The best shape of cluster for the periodic Anderson model on the checkerboard lattice at n = 1

Spin-½ electrons move on an infinite two-dimensional lattice with sites A and B in each cell. Each site i also has a second orbital, labelled i′. Each cell's bonds, with the far end's cell offset in brackets, are of two types:
  α (sides): A–B, A–B(1,0), B–A(0,1), A–B(1,−1), with t = 1
  β (diagonals): A–A(1,0), B–B(0,1), with t = 0.25
Each site has six bonds.

  H = −Σ_bonds t T_ij + Σ_sites [U₂ d_i′ + ε′ n_i′ − v T_ii′],

with T_ij = Σ_σ (c†_iσ c_jσ + h.c.), n_i = n_i↑ + n_i↓ and d_i = n_i↑ n_i↓. Here U₂ = 4, ε′ = −1 and v = 2. There is n = 1 electron per site, and e is the ground-state energy per site.

Which of these clusters of four sites gives the highest lower bound on e? Sites are named by position, so B10 is site B of cell (1,0).
  (a) A00 B00 B01 B02
  (b) A00 B00 A01 B01
  (c) A01 B01 B10 B11
  (d) A01 B10 A11 B11

Bounds are rounded outwards (lower ones down, upper ones up). Gaps come from the printed numbers.

Averaging a ground state over the lattice's symmetries keeps its energy and gives equivalent terms equal means. All sites are equivalent. So if a cluster operator h has the same total coefficient, for each type of term, as one cell of H − μ Σ (n_i + n_i′), then 2e − 2μ = ⟨h⟩, which is at least the lowest level λ of h over all sectors of particle number and Sᶻ. Each bound has its own best μ, and a cluster's means refer to a mixture of the lowest states of h with the right density. A cell has four α bonds and two β bonds, so with the sites numbered as listed, equal weights are:
cluster | bonds | shape | weight of a bond (α, β) | of a site
(a) | α 12, β 23 34 | path | 4, 1 | 1/2
(b) | α 12 23 34, β 24 | triangle, one dangling site | 4/3, 2 | 1/2
(c) | α 12 13 14, β 34 | triangle, one dangling site | 4/3, 2 | 1/2
(d) | α 12 14 23 34, β 13 24 | complete graph | 1, 1 | 1/2

Upper bounds come from trial states. Uncorrelated sites, filled at random so as to minimize just the on-site terms, have energy about −2.5616. A Hartree–Fock state (local spins up to 0.13 per orbital, hardly any net spin) gives e ≤ −3.3231. Separate strips holding 2/3 of the bonds, in matrix-product states of bond dimension 50, give e ≤ −3.1864. A gap is the distance from a lower bound to −3.3231, relative to the energy −2.5616 + 3.3231 = 0.7615 gained over the uncorrelated sites.

Each bound is at its best μ. N lists the particle numbers in one optimal mixture, with uncertified probabilities.
cluster | equal weights | optimized weights | gap | N | seconds
(a) | −5.6037 | −5.0105 | 222% | 3 (0.3550), 4 (0.2888), 5 (0.3557), others (0.0005) | 42
(b) | −4.3381 | −4.2116 | 117% | 4 | 28
(c) | −4.1614 | −4.0274 | 92% | 4 | 9
(d) | −3.8598 | −3.8598 | 70% | 4 | 3

Cluster (d) is best either way. Here a cluster with more bonds always gives the better optimized bound. Reweighting helps (a) most, by 0.5932.

The weights of (a), at μ = −2.22, round to
  h = −2.52 T_11′ − 1.33 T_22′ − 0.15 T_33′ − 4 T_12 − 0.5 T_23 + 5.23 d_1′ + 2.78 d_2′ − 0.01 d_3′ + 2.28 n_1′ − 0.14 n_2′ + 0.3 n_3′ + 2.44 n_1 + 1.93 n_2 + 0.07 n_3.
With 0, 1, 2, … electrons the lowest levels are about 0.00, −2.81, −5.577, −5.581, −5.585, −5.585, −5.585, −5.585, −5.585, −5.575, −5.20, −4.84, −3.16, 0.20, 4.96, 12.74, 21.76. The proved minimum gives e ≥ [−5.5853 − 2.22 × 2]/2 ≥ −5.0127. A separate certificate, not shown, has less rounded coefficients, and its own minimum over all particle numbers gives −5.0105.

The weights of (c), at μ = −2.16, round to
  h = −1.53 T_11′ − 0.15 T_22′ − 2.32(T_33′ + T_44′)/2 − 1.11 T_12 − 2.89(T_13 + T_14)/2 − 0.5 T_34 + 4.71 d_1′ + 0.43 d_2′ + 2.86(d_3′ + d_4′)/2 + 0.46 n_1′ + 0.1 n_2′ + 1.76(n_3′ + n_4′)/2 + 2.15 n_1 + 0.42 n_2 + 1.75(n_3 + n_4)/2.
The levels are about 0.00, −1.84, −3.64, −3.703, −3.735, −3.719, −3.51, −3.27, −2.80, −2.10, −0.69, 1.58, 4.31, 7.39, 10.47, 15.28, 21.28. The proved minimum gives e ≥ [−3.7350 − 2.16 × 2]/2 = −4.0275. A separate certificate with less rounded coefficients gives −4.0274.

For (d) the weights, at μ = −2.17, round to
  h = −4(T_11′ + T_22′ + T_33′ + T_44′)/4 − 4(T_12 + T_14 + T_23 + T_34)/4 − 0.5(T_13 + T_24)/2 + 8(d_1′ + d_2′ + d_3′ + d_4′)/4 + 2.34(n_1′ + n_2′ + n_3′ + n_4′)/4 + 4.34(n_1 + n_2 + n_3 + n_4)/4.
The levels are about 0.00, −1.62, −3.23, −3.30, −3.380, −3.23, −3.06, −2.34, −1.41, 0.39, 2.46, 5.13, 7.83, 10.91, 13.97, 17.64, 21.36. The proved minimum gives e ≥ [−3.3796 − 2.17 × 2]/2 = −3.8598.

The gap 0.5367 of (d) splits among the terms of H by the difference of their uncertified means:
term | coefficient per site | mean in the bound | in the best trial state | part of the gap
T_ii′ | −2 | 0.8219 | 0.9078 | −0.172
T_ij on α bonds | −2 | 0.8495 | 0.5730 | 0.553
T_ij on β bonds | −0.25 | 0.5173 | 0.2409 | 0.069
d_i′ | 4 | 0.0053 | 0.0217 | 0.066
n_i′ | −1 | 0.4087 | 0.3880 | 0.021

Two shapes can share H, each adding its own λ. Pairing (d) with (c) gains nothing at this precision. No other pair was tried.

Result: −3.8598 ≤ e ≤ −3.3231, a gap of 70%. The lower bound comes from cluster (d), as worked above.

With U₂ tripled, the optimized bounds become (a) −4.9904, (b) −4.1771, (c) −3.9975 and (d) −3.8370, so the lead is unchanged.